Mean-field theory and entanglement in the XY model on a triangle

Each site has a spin ½ with Pauli matrices X, Y, Z, and a string is a product of these. Is the lowest energy of a product of single-site states also a lower bound on the lowest eigenvalue E₀?
  (a) H = −X₁X₂ − X₁X₃ − X₂X₃ + Y₁Y₂ + Y₁Y₃ + Y₂Y₃
  (b) H = −X₁X₂ − X₁X₃ − X₂X₃ − 3Y₁Y₂ − 3Y₁Y₃ − 3Y₂Y₃

Bounds are rounded outwards (lower ones down, upper ones up). Percentages come from the rounded numbers as printed.

(a) Such a product, with Bloch vectors (xᵢ, yᵢ, zᵢ), has the energy E = −x₁x₂ − x₁x₃ − x₂x₃ + y₁y₂ + y₁y₃ + y₂y₃. Each vector has length at most 1, so with one Lagrange multiplier for each site,
  L = 2(x₁² + y₁²) + 2(x₂² + y₂²) + 2(x₃² + y₃²) ≤ 6,
and completing the squares gives
  2E + L = (1/2)(2x₁ − x₂ − x₃)² + (3/2)(x₂ − x₃)² + (1/2)(2y₁ + y₂ + y₃)² + (1/6)(3y₂ + y₃)² + (4/3)y₃².
So every product of single-site states, and every mixture of them, has E ≥ −3.

Now allow entanglement, and take the state (unnormalized, with Z = 1 on ↑):
  5|↑↑↑⟩ + 3|↑↓↓⟩ + 3|↓↑↓⟩ + 3|↓↓↑⟩ on sites 1, 2 and 3, with ⟨X₁X₂⟩ = ⟨X₁X₃⟩ = ⟨X₂X₃⟩ = 12/13, ⟨Y₁Y₂⟩ = ⟨Y₁Y₃⟩ = ⟨Y₂Y₃⟩ = −3/13
This gives ⟨H⟩ = −12/13 − 12/13 − 12/13 − 3/13 − 3/13 − 3/13 = −45/13 ≤ −3.4615. That is 15% deeper than the bound on products. So mean-field theory gives no lower bound, and every ground state is entangled.

On any set of mutually anticommuting strings P, Σ⟨P⟩² ≤ 1, because the operator Σ⟨P⟩P has the mean Σ⟨P⟩² and squares to that same number. These inequalities can be added with weights. The weighted sets
  1 × {X₁X₃, Y₁Y₂}
  1 × {X₂X₃, Y₁Y₃}
  1 × {X₁X₂, Y₂Y₃}
add up to ⟨X₁X₂⟩² + ⟨X₁X₃⟩² + ⟨X₂X₃⟩² + ⟨Y₁Y₂⟩² + ⟨Y₁Y₃⟩² + ⟨Y₂Y₃⟩² ≤ 3. By Cauchy–Schwarz, with each squared coupling divided by its coefficient in that sum,
  ⟨H⟩² ≤ 3·(1 + 1 + 1 + 1 + 1 + 1) = 18,
so all states have ⟨H⟩ ≥ −3√2 ≥ −4.2427.

Hence −4.2427 ≤ E₀ ≤ −3.4615, a gap of 23% of the trial energy's depth below the spectrum's mean (at 0). Numerically (uncertified) E₀ ≈ −3.4641, so the lower bound has over 99% of the slack.

(b) Here E = −x₁x₂ − x₁x₃ − x₂x₃ − 3y₁y₂ − 3y₁y₃ − 3y₂y₃. With
  L = 6(x₁² + y₁²) + 6(x₂² + y₂²) + 6(x₃² + y₃²) ≤ 18,
we have
  2E + L = (3/2)(2y₁ − y₂ − y₃)² + (9/2)(y₂ − y₃)² + (1/6)(6x₁ − x₂ − x₃)² + (7/30)(5x₂ − x₃)² + (28/5)x₃².
So every product of single-site states has E ≥ −9.

Now allow entanglement, and take the state:
  2|↑↑↑⟩ − 3|↑↓↓⟩ − 3|↓↑↓⟩ − 3|↓↓↑⟩ on sites 1, 2 and 3, with ⟨X₁X₂⟩ = ⟨X₁X₃⟩ = ⟨X₂X₃⟩ = 6/31, ⟨Y₁Y₂⟩ = ⟨Y₁Y₃⟩ = ⟨Y₂Y₃⟩ = 30/31
This gives ⟨H⟩ = −6/31 − 6/31 − 6/31 − 3·(30/31) − 3·(30/31) − 3·(30/31) = −288/31 ≤ −9.2903. That is 3.2% deeper than the bound on products, so the ground state is entangled.

The weighted sets
  1 × {X₁X₃, Y₁Y₂}
  1 × {X₂X₃, Y₁Y₃}
  1 × {X₁X₂, Y₂Y₃}
add up to ⟨X₁X₂⟩² + ⟨X₁X₃⟩² + ⟨X₂X₃⟩² + ⟨Y₁Y₂⟩² + ⟨Y₁Y₃⟩² + ⟨Y₂Y₃⟩² ≤ 3. By Cauchy–Schwarz,
  ⟨H⟩² ≤ 3·(1 + 1 + 1 + 9 + 9 + 9) = 90,
so all states have ⟨H⟩ ≥ −3√10 ≥ −9.4869.

Hence −9.4869 ≤ E₀ ≤ −9.2903, a gap of 2.1% of the trial energy's depth below the spectrum's mean (at 0). Numerically E₀ ≈ −9.2915, so the lower bound has over 99% of the slack.